A two-dimensional donor with Rashba and Dresselhaus couplings, in a Zeeman field

In effective atomic units, H = ½p² + 2.5σ_xp_y − ½σ_yp_x − σ_z − 1/r, with Pauli matrices σ. The Rashba and Dresselhaus constants are 1.5 and 1, with x along [110]. Enclose E, the second level with J_z = L_z + σ_z/2 ≡ 1/2 mod 2, in the 2D continuum.

Bounds, including intermediate ones, are rounded outwards (lower ones down, upper ones up). Gaps and percentages come from the printed numbers.

Without the attraction, H₀ has the lowest band ½p² − √((2.5p_y)² + (½p_x)² + 1²). At its minimum the spin makes an angle with the field whose cosine is 0.16, and the energy is E₀ = −2.5²/2 − 1²/12.5 = −3.205.

Giving 0.105p² to the attraction puts its second level in this sector, n = 3/2, at −(2/9)/0.21. Then the band of H₀ − 0.105p² starts at −2.5²/1.58 − 0.79·1²/12.5 ≥ −4.0189. Together, E ≥ −5.0772.

To prove E ≥ ε, show that H − ε has at most one negative eigenvalue. For a share t of the kinetic energy, write H − ε = [t(p² + λ²)/2 − 1/r] + W. The bracket is diagonal in the Sturmians, which are Coulomb functions with the common exponent λ and ⟨1/r⟩ = 1. Its entries are tλn − 1, with n = radial nodes + |m| + ½, so only the first few are negative. If W ≥ 0, then W ≥ WP(PWP)⁻¹PW for any projector P (Aronszajn), and with P on a few Sturmians that leaves a finite matrix.

Now P takes all Sturmians with n ≤ N. The upper bound is Rayleigh–Ritz's in the same shells, with its own λ, and both are checked in interval arithmetic.
N | functions | λ | t | lower | upper | gap/binding | seconds, given λ
3/2 | 4 | 2.8 | 0.17 | −4.5 | −1.2 | 13 | 0.01
5/2 | 9 | 2.8 | 0.13 | −4.18 | −1.9 | 9.1 | 0.01
9/2 | 25 | 2.8 | 0.082 | −3.85 | −2.83 | 4.1 | 0.01
13/2 | 49 | 2.8 | 0.063 | −3.66 | −3.18 | 1.9 | 0.01
19/2 | 100 | 2.8 | 0.047 | −3.550 | −3.363 | 0.75 | 0.02
27/2 | 196 | 2.5 | 0.043 | −3.481 | −3.435 | 0.18 | 0.04
39/2 | 400 | 2.5 | 0.04 | −3.4584 | −3.4540 | 0.018 | 0.2
49/2 | 625 | 2.5 | 0.039 | −3.45635 | −3.45584 | 0.0020 | 0.5
The binding energy obeys 0.25084 ≤ E₀ − E ≤ 0.25135, and relative gaps use its lower end. The earlier lower bound falls short of the best upper one by 646% (shared kinetic energy).

Keeping only the lowest angular momenta, at N = 27/2 and the same λ, with t searched afresh:
max abs(m) | its weight in ψ at N = 49/2 (uncertified) | lower | upper
0 | 0.1030 | −5.2 | −1.2
1 | 0.0954 | −4.44 | −2.2
2 | 0.1276 | −4.15 | −2.88
3 | 0.1005 | −3.93 | −3.15
4 | 0.1341 | −3.83 | −3.27

The best Ritz function's moments (uncertified) are ⟨1/r⟩ ≈ 0.520, ⟨r⟩ ≈ 2.89, ⟨σ_xp_y⟩ ≈ −2.40, ⟨σ_yp_x⟩ ≈ 0.0319 and ⟨σ_z⟩ ≈ 0.186.

Other levels, bounded the same way:
sector | level | lower | upper | level − E ≥ | ≤
J_z ≡ −1/2 mod 2 | 1 | −5.00686 | −5.00679 | −1.55102 | −1.55044
J_z ≡ 1/2 mod 2 | 1 | −5.49532 | −5.49530 | −2.03948 | −2.03895

Varying the Zeeman field:
Zeeman field | E₀ | binding at least | at most
0 | −3.125 | 0.2323 | 0.2389
0.5 | −3.145 | 0.2377 | 0.2437
1 | −3.205 | 0.25084 | 0.25135
2 | −3.445 | 0.2860 | 0.2873
4 | −4.405 | 0.42149 | 0.42150